Bounds on the spin states of a dimer of e_g ions with five electrons

The cluster has four orbitals and five electrons, with model parameters in eV:
- ions A and B: orbitals z² and x²−y² at ε = 0, with x²−y² raised by 0.5; U = 2.5, J = 0.5
Each atom has Σ εᵢnᵢ + U Σ nᵢ↑nᵢ↓, plus Kanamori's (U − 5J/2)nᵢnⱼ − 2J Sᵢ·Sⱼ + J(c†ᵢ↑c†ᵢ↓cⱼ↓cⱼ↑ + h.c.) for each pair of its orbitals. The hopping −t Σσ (c†ᵢσ cⱼσ + h.c.) has t = 0.8 for A(z²)–B(z²); t = 0.2 for A(x²−y²)–B(x²−y²).

E(S) is this finite model's lowest energy with total spin S, measured from 7 eV, the rounded minimum without hopping. Which spin is lowest, and how much of the Hilbert space does a proof need?

Bounds are rounded outwards (lower ones down, upper ones up, after a tiny safety margin that can shift even round values). Unless stated otherwise, differences and percentages come from the printed numbers, and those marked ≤ are rounded up.

Write n(s) for an atom with n electrons and spin s. The atomic multiplets used below are
- A and B: 1(1/2) at 0; 2(1) at 1.5; 2(0) at 2.293, 2.5 and 3.707; 3(1/2) at 5.5 and 6; 4(0) at 11

Sort the states of spin S into classes by the multiplet on each atom, merging classes that differ by a symmetry of the bond pattern. If a state's parts have lengths xₖ, then ⟨H⟩ ≥ Σ fₖxₖ² − 2Σ τₖₗxₖxₗ, where fₖ is class k's atomic energy and τₖₗ, for l < k, is the norm of the hopping between two classes. So this comparison matrix's lowest eigenvalue bounds E(S) from below. H also conserves the parity of the electron count in each of {A(z²), B(z²)} and {A(x²−y²), B(x²−y²)}, so each parity sector can have its own matrix, and E(S) is at least the least of their bounds. Numerically a lowest state lies in (odd, even) for S = 1/2 and 3/2. There the matrix has five classes for S = 1/2 and one class for S = 3/2. Hopping within a class lowers f by the amount shown.

class | A B | f | τ to earlier rows, S = 1/2 | τ to earlier rows, S = 3/2 | x² at the bound, S = 3/2 | true weight
1 | 3(1/2) 2(1) | 0 | 0.400 within | 0.800 within | 1.000 | 1.000
2 | 3(1/2) 2(0) | 1 | 0.693 to 1, 0.400 within | no such state | – | –
3 | 3(1/2) 2(0) | 1.293 | 0.226 to 1, 0.131 to 2, 0.117 within | no such state | – | –
4 | 3(1/2) 2(0) | 2.707 | 0.0937 to 1, 0.0541 to 2, 0.283 to 3, 0.683 within | no such state | – | –
5 | 4(0) 1(1/2) | 4 | 0.245 to 1, 0.141 to 2, 0.739 to 3, 0.306 to 4 | no such state | – | –

With their entries unrounded, the matrices' lowest eigenvalues are at least −0.8314 and −0.8001. Next, keep all states below a cut in f. Alone they give an upper bound. Keeping their coupling to the rest, whose own block is replaced by floors from its comparison matrix, gives a lower bound. For S = 3/2 the cuts keep 4 and 4 of 4 states. The last row is a verified diagonalization, and the others took 0.07 s in all.

method | E(1/2) | E(3/2)
classes by charge alone | ≥ −0.940 | ≥ −0.801
classes by multiplet | ≥ −0.832 | ≥ −0.801
classes by multiplet and parity | ≥ −0.832 | ≥ −0.801
cut at 1 eV | [−0.832, −0.399] | [−0.801, −0.799]
cut at 3 eV | [−0.705, −0.672] | [−0.801, −0.799]
all states | [−0.7048, −0.7047] | [−0.8001, −0.7999]

For S = 3/2 the multiplet bound in the sector shown is tight to 10⁻⁶ eV before rounding. The ground state is a quartet, and the doublet is 95.1 to 95.4 meV higher. Given its upper bound, the rows down to the cut at 3 eV already exclude the other spin shown. Comparing the bounds by multiplet and parity with each other would wrongly favour S = 1/2.

With every hopping scaled, the bound by multiplet and parity and a numerical eigenvector give these brackets.

factor | E(1/2) | E(3/2) | width/|E(3/2)|
0.25 | [−0.1336, −0.1286] | [−0.20001, −0.19999] | ≤0.02%
0.5 | [−0.328, −0.298] | [−0.40001, −0.39999] | ≤0.01%
1.5 | [−1.418, −1.171] | [−1.20001, −1.19999] | ≤0.01%
2 | [−2.100, −1.979] | [−1.60001, −1.59999] | ≤0.01%